Onsager's bound for 150 line charges in a quartic trap

150 classical line charges (or point vortices) move in a plane, each of charge q = 1. A pair at distance r has the energy −qq′ ln r, and the trap gives each particle ρ⁴/4 + 4ρ²/2, where ρ is its distance from the centre. Enclose the lowest energy E₀.

Bounds are rounded outwards (lower ones down, upper ones up). Gaps come from the printed bounds.

Onsager's idea is to smear each charge over a disc of radius a. By Newton's theorem that can only lower the repulsions, and it adds the self-energy q²(1/8 − ½ ln a). The result is a charged fluid, whose energy is convex in its density, so it can't lie below the fluid's equilibrium.

Averaging over the disc takes ρ² to ρ² + (1/2)a² and ρ⁴ to ρ⁴ + 2a²ρ² + (1/3)a⁴. With a = 0.24 (the best in a scan by steps of 0.01), a disc in the well W = ρ⁴/4 + 3.9424ρ²/2 thus has the true trap energy plus 0.057047. In equilibrium Gauss's law puts the charge y = ρW′ = ρ⁴ + 3.9424ρ² within ρ, so the fluid runs from ρ = 0 to R = 3.23015, where y = 150. Its energy ∫ (−y ln ρ + W) dy is the rise of 0.1875ρ⁸ + 2.29973ρ⁶ + 5.82844ρ⁴ between them, less 11250 ln R, which is −7721.99 with the unrounded edges and coefficients. Correcting 150 trap energies, and removing 150 self-energies of 0.83856, gives E₀ ≥ −7856.34. These other radii do worse:
a | coefficient of ρ²/2 | outer edge | self-energy | lower bound
0.04 | 3.9984 | 3.227 | 1.7344 | −7955.3
0.14 | 3.9804 | 3.228 | 1.1081 | −7872.7
0.34 | 3.8844 | 3.234 | 0.6644 | −7866.9
0.44 | 3.8064 | 3.239 | 0.5355 | −7896.8
0.64 | 3.5904 | 3.253 | 0.3481 | −8004.3
In every row, the inner edge is 0.

The best of 187 numerical descents gives −7856.34 ≤ E₀ ≤ −7853.19. Its particles lie at these ρ:
fluid | crystal | 2a | median distance to the nearest particle
0.00–3.23 | 3 at 0.50–0.52, 10 at 1.08–1.26, 19 at 1.68–1.85, 29 at 2.21–2.34, 39 at 2.65–2.75, 50 at 3.04–3.07 | 0.48 | 0.40

Overlapping discs account for 12.3% of the gap (uncertified, from unrounded values): 184 pairs within 0.48, the closest at 0.37. The rest is the smeared crystal's energy above the fluid's. Relative to Σq² = 150, the gap is 2.1%.